Two protons and ten neutrons in the 0h11/2 shell with a delta force: bounds on the lowest I = 2, T = 4 level

Two protons and ten neutrons occupy one j = 11/2 orbit, a finite basis of 24 states. In MeV,
H = −2 n₀ − 1.02 n₁ − 0.49 n₂ − 0.42 n₃ − 0.26 n₄ − 0.32 n₅ − 0.16 n₆ − 0.3 n₇ − 0.11 n₈ − 0.35 n₉ − 0.06 n₁₀ − 0.66 n₁₁,
where n_J counts the pairs of angular momentum J = 0, …, 11 (isospin 1 for even J, 0 for odd). The pair energies are those of an attractive contact force, scaled and rounded. Bound E, the lowest of the 14 levels with total spin I = 2 and isospin T = 4.

Bounds are rounded outwards (lower ones down, upper ones up), and the certificate's collected terms down. Gaps and percentages come from the printed numbers.

⟨H⟩ depends only on the mean n_J ≥ 0, so minimizing it under any conditions that every state obeys bounds E from below. There are 12·11/2 = 66 pairs, so E ≥ 66·(−2) = −132. Written as a sum over pairs, T² fixes Y = n₀ + n₂ + n₄ + n₆ + n₈ + n₁₀ at T(T + 1)/2 + 3·12·10/8 = 55. Likewise I² fixes X = 2 n₁ + 6 n₂ + 12 n₃ + 20 n₄ + 30 n₅ + 42 n₆ + 56 n₇ + 72 n₈ + 90 n₉ + 110 n₁₀ + 132 n₁₁ at I(I + 1) + 12·10·j(j + 1) = 6 + 4290 = 4296. These sum rules give −67.11, at n₀ ≈ 29.15, n₁₀ ≈ 25.85 and n₁₁ = 11.

The square of the rank-k multipole operator (k = 2, …, 11) can't be negative. Recoupled into pairs, it is G_k = 12 + 2 Σ R_k(J) n_J ≥ 0, with R_k(J) = −12(−1)^J{11/2 11/2 J; 11/2 11/2 k} (a 6j symbol). The isovector one (k ≥ 1) is G′_k = 36 + 2 (Σ_(J even) − 3 Σ_(J odd)) R_k(J) n_J ≥ 0. The SO(5) quasi-spin Casimir gives n₀ = [(12 − v)(18 − v)/4 + t(t + 1) − 20]/12 at seniority v and reduced isospin t. State counting allows (v, t) = (2, 1), (4, 2), (4, 1) and (4, 0), with n₀ = 11/6, 7/6, 5/6 and 2/3, so 2/3 ≤ n₀ ≤ 11/6.

Of these 23 inequalities the minimum violates twelve. Each step imposes the violated one that raises the bound most. Only the closest runners-up are named, and bounds come from the unrounded minima.
1. Imposing n₀ ≤ 11/6 gives E ≥ −26.54, at n₀ = 11/6, n₂ ≈ 28.89, n₁₀ ≈ 24.28 and n₁₁ = 11. In its place, G₃ (which was −60) would give −40.22, G₅ (which was −62) would give −40.27 and G₇ (which was −49) would give −42.27.
2. G₃ = 12 − (6006 n₀ + 4998 n₁ + 3198 n₂ + 1006 n₃ − 1058 n₄ − 2450 n₅ − 2730 n₆ − 1722 n₇ + 294 n₈ + 2358 n₉ + 2574 n₁₀ − 2178 n₁₁)/3003 is −35.3 there. Imposing G₃ ≥ 0 gives E ≥ −23.19, at n₀ = 11/6, n₂ ≈ 16.77, n₆ ≈ 18.54, n₁₀ ≈ 17.86 and n₁₁ = 11. In its place, G₈ (which was −15) would give −25.05, G₁₁ (which was −27) would give −25.07 and G₆ (which was −6.8) would give −25.36.
3. G′₁ = 36 − (286 n₀ − 834 n₁ + 262 n₂ − 714 n₃ + 206 n₄ − 498 n₅ + 118 n₆ − 186 n₇ − 2 n₈ + 222 n₉ − 154 n₁₀ + 726 n₁₁)/143 is −50.3 there. Imposing G′₁ ≥ 0 gives E ≥ −21.87, at n₀ = 11/6, n₁ ≈ 3.4577, n₂ ≈ 9.9126, n₆ ≈ 22.4106, n₁₀ ≈ 20.8434 and n₁₁ ≈ 7.5423. In its place, G₁₁ (which was −13) would give −21.97.
4. G₅ = 12 − (14586 n₀ + 8466 n₁ − 102 n₂ − 5950 n₃ − 5695 n₄ − 307 n₅ + 4953 n₆ + 4269 n₇ − 2445 n₈ − 5625 n₉ + 4851 n₁₀ − 1089 n₁₁)/7293 is −23.5 there. Imposing G₅ ≥ 0 gives E ≥ −21.19, at n₀ = 11/6, n₁ ≈ 3.458, n₂ ≈ 7.983, n₆ ≈ 11.588, n₈ ≈ 24.649, n₁₀ ≈ 8.947 and n₁₁ ≈ 7.542. In its place, G′₂ (which was −5.6) would give −21.57.
5. G′₂ = 36 + (10010 n₀ − 27510 n₁ + 7562 n₂ − 15990 n₃ + 2690 n₄ + 210 n₅ − 2590 n₆ + 13314 n₇ − 5110 n₈ + 12090 n₉ − 550 n₁₀ − 18150 n₁₁)/5005 is −26.8 there. Imposing G′₂ ≥ 0 gives E ≥ −21.09, at n₀ = 11/6, n₁ ≈ 3.46, n₂ ≈ 2.40, n₄ ≈ 19.24, n₆ ≈ 8.10, n₈ ≈ 0.570, n₁₀ ≈ 22.84 and n₁₁ ≈ 7.54. In its place, G₇ (which was −0.73) would give −21.10.
6. G₁₀ = 12 + (58786 n₀ − 31654 n₁ − 3230 n₂ + 25194 n₃ − 28101 n₄ + 19551 n₅ − 9709 n₆ + 3535 n₇ − 931 n₈ + 169 n₉ − 19 n₁₀ + n₁₁)/29393 is −9.43 there. Imposing G₁₀ ≥ 0 gives E ≥ −20.54, at n₀ = 11/6, n₁ ≈ 2.28, n₂ ≈ 6.06, n₄ ≈ 10.72, n₅ ≈ 1.50, n₆ ≈ 9.06, n₈ ≈ 9.04, n₁₀ ≈ 18.28 and n₁₁ ≈ 7.22. In its place, G′₄ (which was −22) would give −20.68.
Now all 23 hold. For a certificate, subtract the conditions with rounded multipliers, collect terms, and give all 66 pairs the lowest coefficient:
H ≥ H − 1.3734 (11/6 − n₀) − 0.14606 G₃ − 0.055879 G′₁ − 0.05592 G₅ − 0.038219 G′₂ − 0.058013 G₁₀ − 0.4684 (Y − 55) − 0.0031796 (X − 4296)
≥ 30.3962 − 0.7718 n₀ − 0.7718 n₁ − 0.7718 n₂ − 0.6615 n₃ − 0.7717 n₄ − 0.7717 n₅ − 0.7717 n₆ − 0.7105 n₇ − 0.7718 n₈ − 0.5706 n₉ − 0.7718 n₁₀ − 0.7718 n₁₁
≥ 30.3962 − 66·0.7718 ≥ −20.55. The unrounded certificate, which isn't printed, proves the stronger −20.54.
Leaving out one group at a time, the linear program falls to −22.55 without the odd-rank G_k, to −21.56 without the G′_k, to −21.56 without seniority and to −20.68 without the even-rank G_k.

Trial states in this sector bound E from above. One of greatest G₂, with n_J ≈ 1.59, 0.50, 5.13, 1.17, 7.81, 1.86, 10.42, 1.38, 12.84, 2.30, 17.19, 3.79, gives E ≤ −17.15. The best I = 2, T = 4 vector in 245 determinants (30 ms), with n_J ≈ 1.82, 0.50, 5.16, 1.12, 7.37, 1.55, 10.36, 1.82, 13.35, 2.36, 16.94, 3.66, gives E ≤ −17.48. The best vector's excess of 3.07 MeV over −20.55 comes from the certificate's terms (multiplier times value in the unrounded state), led by 0.055879·16.2 for G′₁ (29%), 0.038219·21.6 for G′₂ (27%), 0.2012·2.36 for n₉ (15%), 0.058013·5.85 for G₁₀ (11%) and 0.14606·0.950 for G₃ (5%).

For O of the form a†a†a† (T1) or a†a†a (T2), the three-body terms of O†O + OO† ≥ 0 cancel, which leaves 61 matrix conditions on the n_J, of size ≤ 12. Step 6 violates 28, above all T2 at rank 13/2 and isospin 1/2. That one implies 4 n₀ + 2 n₁ − 14 n₂ + 79 n₃ − 12 n₄ + 55 n₅ − 3 n₆ + 40 n₇ + 2 n₈ + 19 n₉ + 10 n₁₀ − 43 n₁₁ ≥ 0, where step 6 has −256, and this cut alone gives −19.39. With all 61, a minimum (uncertified) has n_J ≈ 1.83, 1.24, 5.08, 0.83, 8.12, 1.35, 10.38, 1.22, 12.32, 1.91, 17.28, 4.44.
conditions | E ≥ | gap | time
sum rules | −67.11 | 2051% | <1 ms
linear program | −20.54 | 126% | 3 ms
+ T1 | −19.26 | 74% | 30 ms
+ T2 | −18.34 | 36% | 80 ms
Gaps to the upper bound are shares of the 2.42 MeV of binding below −15.06, the mean energy of all T = 4 states. So −18.34 ≤ E ≤ −17.48 MeV, with the lower bound from the T2 row, whose own certificate isn't printed.

Nearby spins have these numbers of levels, two lower bounds and upper bound.
I | levels | linear program | + T1, T2 | E ≤
0 | 5 | −21.59 | −18.99 | −18.83
1 | 4 | −19.18 | −16.89 | −15.86
2 | 14 | −20.54 | −18.34 | −17.48
3 | 12 | −19.61 | −17.40 | −15.99
4 | 20 | −20.50 | −18.29 | −17.13
5 | 17 | −19.55 | −17.34 | −15.91
6 | 23 | −20.43 | −18.21 | −16.99
7 | 19 | −19.47 | −17.26 | −15.80
The lowest T = 4 level lies at or below −18.83. Run on all 21 possible spins, listed or not, the linear program leaves I ≤ 14 for it, the least bound among the rest being −18.75 at I = 16. Adding T1 and T2 proves that I = 0, the least bound among the rest being −18.75 at I = 16, where only the linear program was run.